Raising a lower bound for paired electrons, a few operators at a time: 8 electrons in 6 orbitals of dioxirane

Dioxirane (CH₂O₂, SMILES C1OO1, with its heavy atoms numbered from the left). Bond lengths in Å: C–O2 1.36; C–H5 1.09. We keep 8 electrons in 6 localized RHF/cc-pVDZ orbitals, and freeze the other 16. Filled in the mean field: 1 = sp(O2), 2 = σ(C–O2), 3 = σ(C–H5), 4 = p(O2). Empty: 5 = σ*(C–O2), 6 = σ*(C–H5).

We keep only the states in which every orbital is empty or holds a pair (seniority zero), so that each orbital is a pseudospin. Let b_p remove the pair from orbital p, and n_p = b_p†b_p. Operators on different orbitals commute, b_p b_p = 0 and b_p b_p† = 1 − n_p. Then H = Σ ε_p n_p + Σ_(p<q) [V_pq n_p n_q + K_pq (b_p†b_q + b_q†b_p)], where ε is the energy of a pair, V the repulsion of two pairs and K the exchange integral. It is defined by these rounded values, in millihartree, and any others are zero.
ε1 = −8856, ε2 = −8941, ε3 = −5897, ε4 = −8306, ε5 = −6546, ε6 = −4202
V12 = 2280, V13 = 1016, V14 = 2736, V15 = 1968, V16 = 1036, V23 = 1522, V24 = 2506, V25 = 2351, V26 = 1538, V34 = 1146, V35 = 1723, V36 = 2267, V45 = 2159, V46 = 1159, V56 = 1732
K12 = 42, K13 = 1, K14 = 124, K15 = 45, K16 = 3, K23 = 11, K24 = 51, K25 = 172, K26 = 11, K34 = 2, K35 = 29, K36 = 154, K45 = 24, K46 = 7, K56 = 26

E₀ is the lowest energy of this H for 4 pairs. Leaving out states can only raise the energy, so a lower bound for this H is not one for the whole active space. ⟨H⟩ is linear in the moments, the expectation values of normal-ordered products. As H is real, we can take the state to be real, so that a product and its adjoint have the same moment. Minimizing ⟨H⟩ over all values of the moments that meet a chosen set of necessary conditions is a semidefinite program, and gives a lower bound (the moment or sum-of-squares hierarchy, or bootstrap).

The conditions that we impose are:
- Products of occupations have the moments of some probability distribution over determinants with 4 pairs. Any other moment has the box bounds ±0.5.
- The square O†O has ⟨O†O⟩ ≥ 0 for every real combination O of the operators in a chosen basis, so that their moment matrix ⟨A†B⟩ is positive semidefinite. The basis can hold products of b, b† and n on up to two orbitals. The matrix has a block for each change in the number of pairs: b (with nb), b† (with nb†), b†b (with 1, n and nn), bb and b†b†. A moment enters the program when it first appears in H or in a condition, so a larger basis can bring new unknowns. So we test a candidate on the known part of its matrix, leaving out the operators whose products with it are new moments.

This H is small enough to diagonalize, so we do that first. To make a trial state, we take the main kets of the exact lowest state, and optimize and round their amplitudes. This trial state, which we don't normalize, gives an upper bound. Its kets list the orbitals that hold a pair.
ψ = 500|1 2 3 4⟩ − 44|1 3 4 5⟩ − 44|1 2 4 6⟩ − 8|2 3 4 5⟩ − 6|1 2 3 5⟩ − 6|1 2 4 5⟩ + 4|1 4 5 6⟩
Its energy is U ≈ −20823.820, and its correlation energy, counted from its first ket, is 30. The orbitals hold 2.00, 1.98, 1.98, 2.00, 0.02 and 0.02 electrons. By the gap we mean U minus the lower bound, and by a gain or loss a rise or fall of the lower bound. We also use E₀ to judge our progress and decide when to stop.

We start with an empty basis. The bound is then −21496.

At each step we look for single operators or small groups that would rule out the current minimizer, and shortlist them, mainly by cheap estimates that use ψ. We try each candidate by solving again, and keep the one that raises the bound most per operator. Those that we show or work through are picked afterwards: the winner, and a sample that favours large gains and violations. Choices are made before rounding, and ties or very near ties are broken arbitrarily. Gains, losses and computed bounds follow from the rounded gaps, so a very small gain or loss shows as zero. Moments, matrix entries, weights and other diagnostics are each rounded from unrounded values, so they can disagree in the last digits, or show as zero when small. Numbers are computed in floating point unless they are called proved. Proved bounds are rounded outwards, and the windows between them come from the printed numbers, as do percentages. By the minimizer we mean the optimal moments, taken near their analytic centre if they aren't unique.

The dual solution is a certificate: it writes ⟨H⟩ as the bound plus nonnegative terms, such as weighted squares. A term's slack is its value in ψ, so the slacks add up to the gap and show where the bound, or ψ, falls short. In a tight certificate, an operator's square can therefore have a large weight only if the operator nearly annihilates ψ. A certificate's split into squares isn't unique, so squares that we quote in different places can come from different splits. In tables, O combines the new operators, and perhaps some already in the basis, so that its square has a negative average at the minimizer.

Step 1. The gap is 672. We try 13 candidates, and show 9.
Terms with most slack, taking at most one from each block: 344(0.5 + ⟨b2†b5⟩) has 142; 308(0.5 + ⟨b3†b6⟩) has 127; 248(0.5 + ⟨b1†b4⟩) has 124.
The off-diagonal moments that lower the minimizer's energy most, relative to ψ, are ⟨b2†b5⟩ = −0.5 (−0.09 in ψ; coefficient 344 in ⟨H⟩, counting every term with this moment), ⟨b3†b6⟩ = −0.5 (−0.09 in ψ; coefficient 308 in ⟨H⟩), ⟨b1†b4⟩ = −0.5 (0.00 in ψ; coefficient 248 in ⟨H⟩) and ⟨b2†b4⟩ = −0.5 (0.00 in ψ; coefficient 102 in ⟨H⟩).
add | O | ⟨O†O⟩ | in ψ | gain
n2, b2†b5 | b2†b5 + 0.4 n2 | −0.24 | 0.10 | 157
b3, b5, b6 | b5 + b6 + 0.6 b3 | −1.8 | 0.26 | 195
b1†, b2†, b3† | b1† + b2† + b3† | −3.0 | 0.02 | 54
b1†, b2†, b4† | b1† + b2† + b4† | −3.0 | 0.01 | 217
b1†, b2†, b5† | b1† + b2† + 0.6 b5† | −1.8 | 0.24 | 243
b1†, b4† | b1† + b4† | −1.0 | <0.01 | 124
b2†, b5† | b2† + 0.4 b5† | −0.24 | 0.10 | 157
n1b4†, n4b1† | n1b4† + n4b1† | −1.0 | <0.01 | 124
n2b5†, n5b2† | n5b2† + 0.4 n2b5† | −0.24 | 0.10 | 157
We keep b1†, b2† and b5†. To see why b2† and b5† go together, note that b2†|1 3 4 5⟩ = b5†|1 2 3 4⟩. These kets have amplitudes −44 and 500 in ψ, so they cancel in b2† + 0.088 b5†. Its square averages to less than 0.000001 in ψ, against 0.0077 for b2† alone. The new certificate has b5† in the square of b2† + 0.26 b1† + 0.09 b5†, with weight 1869, and its cross terms with b5† supply all of the coefficient 344 of ⟨b2†b5⟩ in ⟨H⟩.

Step 2. The gap is 429. We try 18 candidates, and show 10.
(a) The minimizer has ⟨b1†b4⟩ = −0.5 (0.00 in ψ; coefficient 248 in ⟨H⟩), ⟨n1⟩ = 1.00 and ⟨n4⟩ = 1. For O = b1† + b4†,
⟨O†O⟩ = [1 − ⟨n1⟩] + [1 − ⟨n4⟩] + 2⟨b1†b4⟩ = 0.00 + 0.00 − 1.00 = −1.00, against less than 0.01 in ψ.
Adding b4† would constrain ⟨b1†b4⟩, ⟨b2†b4⟩ and ⟨b4†b5⟩, whose box-bound terms have slack 124 + 51 + 23 = 198. It gains 199.
(b) The minimizer has ⟨b1†b3⟩ = −0.5 (0.00 in ψ; coefficient 2 in ⟨H⟩), ⟨b3†b4⟩ = −0.5 (0.00 in ψ; coefficient 4 in ⟨H⟩) and ⟨n3⟩ = 1. For O = b1† + b3† + b4†,
⟨O†O⟩ = [1 − ⟨n1⟩] + [1 − ⟨n3⟩] + [1 − ⟨n4⟩] + 2⟨b1†b3⟩ + 2⟨b1†b4⟩ + 2⟨b3†b4⟩ = 0.00 + 0.00 + 0.00 − 1.00 − 1.00 − 1.00 = −3.00, against 0.01 in ψ.
Adding b3† and b4† would constrain ⟨b1†b4⟩, ⟨b2†b4⟩, ⟨b3†b5⟩, ⟨b4†b5⟩ and 3 more, whose box-bound terms have slack 124 + 51 + 28 + 23 + 14 = 240. They gain 241, and separately they gain 41 and 199.
Gains from other candidates: n3 and b3†b6 → 140; b3, b5 and b6 → 186; b3 and b6 → 132; b3† → 41; b6† → 15; n1b3† → 1; n2b6† → 10; n5b4† → 24.
We keep b4†.

Step 3. The gap is 230.2. We try 16 candidates, and show 10.
(a) The minimizer has ⟨b3†b6⟩ = −0.5 (−0.09 in ψ; coefficient 308 in ⟨H⟩), ⟨n3⟩ = 1, ⟨n6⟩ = 0 and ⟨n3n6⟩ = 0. For O = b3†b6 + 0.4 n3,
⟨O†O⟩ = [⟨n6⟩ − ⟨n3n6⟩] + 0.16⟨n3⟩ + 0.8⟨b3†b6⟩ = 0.00 + 0.16 − 0.40 = −0.24, against 0.10 in ψ.
Adding n3 and b3†b6 would constrain ⟨b3†b6⟩, whose box-bound term has slack 127. They gain 140.4.
(b) The minimizer has ⟨b3†b4⟩ = −0.5 (0.00 in ψ; coefficient 4 in ⟨H⟩) and ⟨n4⟩ = 1.00. For O = b3† + b4†,
⟨O†O⟩ = [1 − ⟨n3⟩] + [1 − ⟨n4⟩] + 2⟨b3†b4⟩ = 0.00 + 0.00 − 1.00 = −1.00, against 0.01 in ψ.
Adding b3† would constrain ⟨b3†b5⟩, ⟨b2†b3⟩, ⟨b3†b4⟩ and ⟨b1†b3⟩, whose box-bound terms have slack 28 + 11 + 2 + 1 = 42. It gains 42.5.
(c) The minimizer has ⟨b5†b6⟩ = −0.5 (0.00 in ψ; coefficient 52 in ⟨H⟩), ⟨n5⟩ = 0.01 and ⟨n5n6⟩ = 0. For O = n5b6† + 0.4 b5†,
⟨O†O⟩ = [⟨n5⟩ − ⟨n5n6⟩] + 0.16[1 − ⟨n5⟩] + 0.8⟨b5†b6⟩ = 0.01 + 0.16 − 0.40 = −0.23, against 0.17 in ψ.
Adding n5b6† would bring in the new moments ⟨n5b1†b6⟩, ⟨n5b2†b6⟩ and ⟨n5b4†b6⟩, and constrain ⟨b5†b6⟩, whose box-bound term has slack 26. It gains 21.0.
Gains from other candidates: b3, b5 and b6 → 185.8; b6† → 22.0; n1b6† → 2.9; n2b6† → 10.0; n4b3† → 2.0; n3b6† and n6b3† → 140.4; n5b6† and n6b5† → 26.0.
We keep n3 and b3†b6. Note that b3†b6|1 2 4 6⟩ = n3|1 2 3 4⟩. These kets have amplitudes −44 and 500 in ψ, so they cancel in b3†b6 + 0.088 n3. Its square averages to 0.000003 in ψ, against 0.0077 for b3†b6 alone. The new certificate has n3 in the square of b3†b6 + 0.09 n3, with weight 1751, and its cross terms with n3 supply all of the coefficient 308 of ⟨b3†b6⟩ in ⟨H⟩.

Step 4. The gap is 89.8. We try 19 candidates, and show 7.
Terms with most slack: 58(0.5 + ⟨b3†b5⟩) has 28; 52(0.5 + ⟨b5†b6⟩) has 26; 22(0.5 + ⟨b2†b3⟩) has 11.
(a) The minimizer has ⟨b3†b5⟩ = −0.5 (−0.01 in ψ; coefficient 58 in ⟨H⟩), ⟨n3⟩ = 0.99, ⟨n5⟩ = 0.01 and ⟨n3n5⟩ = 0.00. For O = b3†b5 + 0.4 n3,
⟨O†O⟩ = [⟨n5⟩ − ⟨n3n5⟩] + 0.16⟨n3⟩ + 0.8⟨b3†b5⟩ = 0.01 + 0.16 − 0.40 = −0.23, against 0.15 in ψ.
Adding b3†b5 would bring in the new moment ⟨n3b5†b6⟩, and constrain ⟨b3†b5⟩ and ⟨b5†b6⟩, whose box-bound terms have slack 28 + 26 = 54. It gains 24.2.
(b) The minimizer has ⟨b3†b4⟩ = −0.5 (0.00 in ψ; coefficient 4 in ⟨H⟩) and ⟨n4⟩ = 1.00. For O = b3† + b4†,
⟨O†O⟩ = [1 − ⟨n3⟩] + [1 − ⟨n4⟩] + 2⟨b3†b4⟩ = 0.01 + 0.00 − 1.00 = −0.99, against 0.01 in ψ.
Adding b3† would constrain ⟨b3†b5⟩, ⟨b2†b3⟩, ⟨b3†b4⟩ and ⟨b1†b3⟩, whose box-bound terms have slack 28 + 11 + 2 + 1 = 42. It gains 37.7.
Gains from other candidates: b3†b4 → 1.8; b3, b5 and b6 → 49.9; b6† → 22.0; n1b3† → 1.0; n5b3† → 23.7.
We keep b3†.

Step 5. The gap is 52.1. We try 19 candidates, and show 8.
Slack in each block or other part of the certificate, leaving out any that rounds to zero: box bounds 47, b†b 1, b† 4.
Off the diagonal, the energy is lowered most by ⟨b5†b6⟩ = −0.5 (0.00 in ψ; coefficient 52 in ⟨H⟩), ⟨b2†b6⟩ = −0.5 (0.00 in ψ; coefficient 22 in ⟨H⟩), ⟨b4†b6⟩ = −0.5 (0.00 in ψ; coefficient 14 in ⟨H⟩) and ⟨b3†b5⟩ = −0.10 (−0.01 in ψ; coefficient 58 in ⟨H⟩).
The minimizer has ⟨b2†b6⟩ = −0.5 (0.00 in ψ; coefficient 22 in ⟨H⟩), ⟨n2⟩ = 0.99 and ⟨n2n6⟩ = 0.00. For O = b2† + 0.4 n2b6†,
⟨O†O⟩ = [1 − ⟨n2⟩] + 0.16[⟨n2⟩ − ⟨n2n6⟩] + 0.8⟨b2†b6⟩ = 0.01 + 0.16 − 0.40 = −0.23, against 0.17 in ψ.
Adding n2b6† would bring in 4 new moments, and constrain ⟨b2†b6⟩, whose box-bound term has slack 11. It gains 10.0.
Other candidates:
add | O | ⟨O†O⟩ | in ψ | gain
n5, b5†b6 | n5 + b5†b6 | −1.0 | 0.02 | 25.6
b6†b5, n6 | b6†b5 + n6 | −1.0 | 0.02 | 25.6
b2, b5, b6 | b6 + 0.9 b5 + 0.4 b2 | −1.2 | 0.11 | 35.2
b5, b6 | b5 + b6 | −1.0 | 0.02 | 25.5
b6† | b1† + b4† + 0.7 b6† | −0.91 | 0.49 | 29.4
n1b6† | b1† + 0.4 n1b6† | −0.24 | 0.16 | 3.0
n5b6†, n6b5† | n5b6† + n6b5† | −1.0 | 0.02 | 25.6
We keep b6†. Note that b3†|1 2 4 6⟩ = b6†|1 2 3 4⟩. These kets have amplitudes −44 and 500 in ψ, so they cancel in b3† + 0.088 b6†. Its square averages to 0.00015 in ψ, against 0.0078 for b3† alone. The new certificate has b6† in the square of b3† + 0.09 b6† + 0.07 b2† + 0.05 b4† + …, with weight 1740, and its cross terms with b6† supply all of the coefficient 308 of ⟨b3†b6⟩ in ⟨H⟩.

Step 6. The gap is 22.74. We try 12 candidates, and show 7.
The minimizer has ⟨b5†b6⟩ = −0.5 (0.00 in ψ; coefficient 52 in ⟨H⟩), ⟨n5⟩ = 0.01, ⟨n6⟩ = 0.01 and ⟨n5n6⟩ = 0.01. For O = n5b6† + n6b5†,
⟨O†O⟩ = [⟨n5⟩ − ⟨n5n6⟩] + [⟨n6⟩ − ⟨n5n6⟩] + 2⟨b5†b6⟩ = 0.00 + 0.00 − 1.00 = −1.00, against 0.02 in ψ.
Adding n5b6† and n6b5† would bring in 8 new moments, and constrain ⟨b5†b6⟩, whose box-bound term has slack 22.5. They gain 22.14, and separately they gain 18.28 and 18.33.
Other candidates:
add | O | ⟨O†O⟩ | in ψ | gain
1, b6†b5, n6 | b6†b5 + 0.8 n6 + 0.3 | −1.0 | 0.11 | 22.14
n5, b5†b6 | n5 + b5†b6 | −1.0 | 0.02 | 22.14
b6†b5, n6 | b6†b5 + n6 | −1.0 | 0.02 | 22.14
b5, b6 | b5 + b6 | −1.0 | 0.02 | 22.09
n5b6† | n5b6† + 0.4 b5† | −0.24 | 0.17 | 18.28
n6b5† | n6b5† + 0.4 b6† | −0.24 | 0.17 | 18.33
We keep n6b5†.

Step 7. The gap is 4.41. We try 13 candidates, and show 6.
Terms with most slack: the square of n6b5† + 0.58 b3† + 0.25 b2† + 0.22 b4† + … with weight 208 has 4.2.
The minimizer has ⟨b5†b6⟩ = −0.10 (0.00 in ψ; coefficient 52 in ⟨H⟩), ⟨n5⟩ = 0.01, ⟨n6⟩ = 0.01 and ⟨n5n6⟩ = 0. For O = b6†b5 + n6,
⟨O†O⟩ = [⟨n5⟩ − ⟨n5n6⟩] + ⟨n6⟩ + 2⟨b5†b6⟩ = 0.010 + 0.010 − 0.200 = −0.180, against 0.018 in ψ.
Adding b6†b5 and n6 would bring in the new moment ⟨n3b5†b6⟩. They gain 3.81, though neither helps alone.
Other candidates:
add | O | ⟨O†O⟩ | in ψ | gain
b3†b5, n3n6 | b3†b5 − n3n6 | −0.019 | 0.0002 | 3.60
n6b3, n6b5 | n6b3 − n6b5 | −0.019 | 0.0001 | 3.58
n3b5† | n6b5† − 0.7 b3† − 0.6 b5† + 0.6 n3b5† | −0.0072 | 0.0051 | 3.31
n5b6† | n5b6† + n6b5† | −0.18 | 0.018 | 3.81
b3b6, b5b6 | b3b6 − b5b6 | −0.019 | 0.0001 | 3.58
We keep n5b6†. The new certificate has n5b6† in the square of n6b5† + 0.99 n5b6†, with weight 23, and its cross terms with n5b6† supply 45 of the coefficient 52 of ⟨b5†b6⟩ in ⟨H⟩.

Step 8. The gap is 0.597. We try 16 candidates, and show 9.
Terms with most slack: the square of b3† + 0.79 b1† + 0.78 n6b5† + 0.77 n5b6† + … with weight 36 has 0.41.
(a) The minimizer has ⟨b5†b6⟩ = −0.008 (0.001 in ψ; coefficient 52 in ⟨H⟩). For A = b5†b6, B = n5 and C = b5†b3,
⟨A†A⟩ = ⟨n6⟩ − ⟨n5n6⟩ = 0.008
⟨A†B⟩ = ⟨b5†b6⟩ = −0.0081, ⟨B†B⟩ = ⟨n5⟩ = 0.008
⟨A†C⟩ = ⟨b3†b6⟩ − ⟨n5b3†b6⟩ = −0.087, ⟨B†C⟩ = ⟨b3†b5⟩ = −0.015, ⟨C†C⟩ = ⟨n3⟩ − ⟨n3n5⟩ = 0.98
So O = A + 0.7B + 0.1C has ⟨O†O⟩ = −0.0091, against 0.0040 in ψ.
Adding b5†b3, n5 and b5†b6 would bring in the new moment ⟨n3b5†b6⟩. They gain 0.352, though none of them helps alone.
(b) The minimizer has ⟨n6⟩ = 0.0080 (0.0077 in ψ) and ⟨b3†b5⟩ = −0.0153 (−0.0118 in ψ; coefficient 58 in ⟨H⟩). For A = b3†, B = n6b3† and C = b5†,
⟨A†A⟩ = 1 − ⟨n3⟩ = 0.00804
⟨A†B⟩ = ⟨n6⟩ − ⟨n3n6⟩ = 0.00804, ⟨B†B⟩ = ⟨n6⟩ − ⟨n3n6⟩ = 0.00804
⟨A†C⟩ = ⟨b3†b5⟩ = −0.0153, ⟨B†C⟩ = ⟨n6b3†b5⟩ = 0.0006, ⟨C†C⟩ = 1 − ⟨n5⟩ = 0.99
So O = A − B + 0.02C has ⟨O†O⟩ = −0.00024, against 0.000066 in ψ.
Adding n6b3† would bring in the new moments ⟨n6b1†b3⟩, ⟨n6b2†b3⟩ and ⟨n6b3†b4⟩. It gains 0.084.
Gains from other candidates: b3†b5 → 0.008; b3†b5 and n3n6 → 0.081; b5†b2, n5 and b5†b6 → 0.289; b6†b3, b6†b5 and n6 → 0.347; b2, b5 and b6 → 0.246; b3, b5 and b6 → 0.303; b3†b6† and b5†b6† → 0.084.
We keep b5†b3, n5 and b5†b6. Note that b5†b6|1 2 4 6⟩ = b5†b3|1 2 3 4⟩. These kets have amplitudes −44 and 500 in ψ, so they cancel in b5†b6 + 0.088 b5†b3. Its square averages to 0 in ψ, against 0.0076 for b5†b6 alone. The new certificate has b5†b3 in the square of b5†b6 + 0.2 n5 + 0.09 b5†b3 + 0.03 b3†b6, with weight 113.

Step 9. The gap is 0.245. We try 20 candidates, and show 7.
Terms with most slack: the square of b2† + 0.69 b4† + 0.33 b1† − 0.11 b3† + … with weight 1170 has 0.08; 512⟨n1n2n4n5⟩ has 0.07; the square of b5†b6 + 0.2 n5 + 0.09 b5†b3 + 0.03 b3†b6 with weight 113 has 0.037.
Off the diagonal, the energy is lowered most by ⟨b3†b5⟩ = −0.016 (−0.012 in ψ; coefficient 58 in ⟨H⟩), ⟨b2†b6⟩ = −0.005 (0.000 in ψ; coefficient 22 in ⟨H⟩) and ⟨b5†b6⟩ = −0.0002 (0.0010 in ψ; coefficient 52 in ⟨H⟩).
add | O | ⟨O†O⟩ | in ψ | gain
1 | b5†b6 − 0.3 n3 + 0.1 b5†b3 + 0.3 | −0.00049 | 0.00076 | 0.008
b2†b6 | b2†b6 + 0.1 b5†b6 | −0.000059 | 0.0000006 | 0.006
b3†b5 | b3†b5 + 0.9 b3†b6 + 0.1 n3 | −0.0047 | 0.00015 | 0.042
n3n5 | b5†b6 + 0.8 n5 − 0.8 n3n5 + 0.1 b5†b3 | −0.0040 | 0.00005 | 0.042
b3, b5, n3b5 | b5 − n3b5 + 0.02 b3 | −0.00023 | 0.00013 | 0.034
n6b3† | b3† − n6b3† + 0.02 b5† | −0.00022 | 0.000066 | 0.105
b3†b6†, b5†b6† | b3†b6† + 0.02 b5†b6† | −0.00023 | 0.000063 | 0.105
We keep n6b3†.

Step 10. The gap is 0.140. We try 21 candidates, and show 9.
Slack by part: determinants 0.014, b†b 0.020, b† 0.106.
Terms with most slack: the square of b2† + 0.7 b4† + 0.33 b1† + 0.1 b5† + … with weight 1167 has 0.084; the square of b5†b6 + 0.12 b3†b6 + 0.1 n5 + 0.09 b5†b3 + … with weight 223 has 0.020.
Off the diagonal, the energy is lowered most by ⟨b2†b6⟩ = −0.005 (0.000 in ψ; coefficient 22 in ⟨H⟩), ⟨b4†b6⟩ = −0.005 (0.000 in ψ; coefficient 14 in ⟨H⟩) and ⟨b5†b6⟩ = 0.0003 (0.0010 in ψ; coefficient 52 in ⟨H⟩).
add | O | ⟨O†O⟩ | in ψ | gain
1, b6†b3 | b5†b6 − 0.73 n3 + 0.1 b5†b3 + 0.06 b6†b3 + 0.73 | −0.0034 | 0.00003 | 0.010
b2†b6 | b2†b6 + 0.1 b5†b6 | −0.000057 | 0.0000006 | 0.020
b3†b5 | b3†b5 + b3†b6 + 0.1 n3 | −0.0048 | 0.00007 | 0.010
n3n5 | b5†b6 + 0.7 n5 − 0.7 n3n5 + 0.1 b5†b3 | −0.0033 | 0.00004 | 0.010
n5b3, n5b6 | n5b6 + 0.1 n5b3 | −0.000084 | 0.0000046 | 0.033
n6b2† | n6b2† + 0.1 n6b5† | −0.000057 | 0.0000006 | 0.020
n3b5† | b5† − n3b5† − n6b5† + 0.2 n5b6† | −0.00033 | 0.00033 | 0.008
n5b3† | n5b3† + 0.6 b3† + 0.1 n5b6† + 0.05 b6† + 0.02 b5† | −0.00018 | 0.000030 | 0.033
b3b5, b5b6 | b5b6 + 0.1 b3b5 | −0.000084 | 0.0000046 | 0.033
We keep n5b3†. The new certificate has n5b3† in the square of b3† − n5b3† − n6b3† − 0.09 n5b6† + …, with weight 929.

With 15 operators added, the bound is −20823.927 and the gap is 0.107. We stop here, because little is left to gain in this way.

Gains from completing one block: b†b → 0.054; b → 0.054; b† → 0.019; bb → 0.010; b†b† → 0.021.
Putting every allowed operator into the basis would leave a gap of 0.053.

To see which of the first 9 choices still matter, we take each out of the final basis in turn:
operators | gain when added | loss if removed now
b1†, b2†, b5† | 243 | 468
b4† | 199 | 207.8
n3, b3†b6 | 140.4 | 0.004
b3† | 37.7 | 14.03
b6† | 29.4 | 20.91
n6b5† | 18.33 | 0.002
n5b6† | 3.81 | 0.015
b5†b3, n5, b5†b6 | 0.352 | 0.405
n6b3† | 0.105 | 0.073

For a proof in whole numbers, we take the conditions that we chose, and leave out operators or split blocks wherever that loses little. We then search for whole numbers near their sum-of-squares certificate for 20⟨H⟩, by lattice reduction and simulated annealing. Each Gram matrix Z below is given by its lower triangle. It is positive semidefinite, since in Gaussian elimination every pivot is positive, and so Σ Z_AB ⟨A†B⟩ ≥ 0.

b5†b6: 11656
b5†b3: 1024 90
n5: 482 42 45
b3†b6: 313 28 0 21
Pivots: 11656, 0.04, 22, 2.9

b3†: 61729
n5b3†: −37499 56380
b1†: 20 0 50332
b2†: 220 0 840 38976
n6b3†: −38286 14085 0 0 38295
b4†: 40 0 2480 1020 0 28226
n5b6†: −3576 5154 0 0 1506 0 487
b5†: 334 204 900 3440 −313 480 16 328
b6†: 2056 −2060 60 220 0 140 −182 22 182
Pivots: 61729, 33600, 50332, 38961, 12044, 28079, 14, 0.20, 0.05

Subtract the averages of all these from 20⟨H⟩. For example, these coefficients of 20⟨H⟩ split as follows:
⟨b1†b2⟩: 1680 = 1680 (b†)
⟨b1†b5⟩: 1800 = 1800 (b†)
⟨b2†b5⟩: 6880 = 6880 (b†)
⟨b3†b5⟩: 1160 = 84 (b†b) + 1076 (b†)
⟨b3†b6⟩: 6160 = 2048 (b†b) + 4112 (b†)
⟨b4†b5⟩: 960 = 960 (b†)
The part of the remainder that has only occupations is −179773 − 126788⟨n1⟩ − 139844⟨n2⟩ − 56301⟨n3⟩ − 137894⟨n4⟩ − 112142⟨n5⟩ − 57258⟨n6⟩ + 45600⟨n1n2⟩ + 20320⟨n1n3⟩ + 54720⟨n1n4⟩ + 39360⟨n1n5⟩ + 20720⟨n1n6⟩ + 30440⟨n2n3⟩ + 50120⟨n2n4⟩ + 47020⟨n2n5⟩ + 30760⟨n2n6⟩ + 22920⟨n3n4⟩ + 15932⟨n3n5⟩ + 7084⟨n3n6⟩ + 43180⟨n4n5⟩ + 23180⟨n4n6⟩ + 18249⟨n5n6⟩ + 28170⟨n3n5n6⟩.
Its lowest values on determinants are −416480 on n1n2n3n4, −416466 on n1n3n4n5, −416457 on n1n2n4n6, −416441 on n1n2n4n5, −416342 on n2n3n4n5 and −416176 on n1n2n3n5.
Every other moment cancels.
So E₀ ≥ −416480/20. The computed bound was −20823.927, so this shorter proof gives up 0.073.

With the trial state, we have proved −20824.000 ≤ E₀ ≤ −20823.820, a window of 0.180, or 0.60% of ψ's correlation energy. Our earlier diagonalization gave E₀ ≈ −20823.873, so the lower bound is off by 0.127 and the upper by 0.053.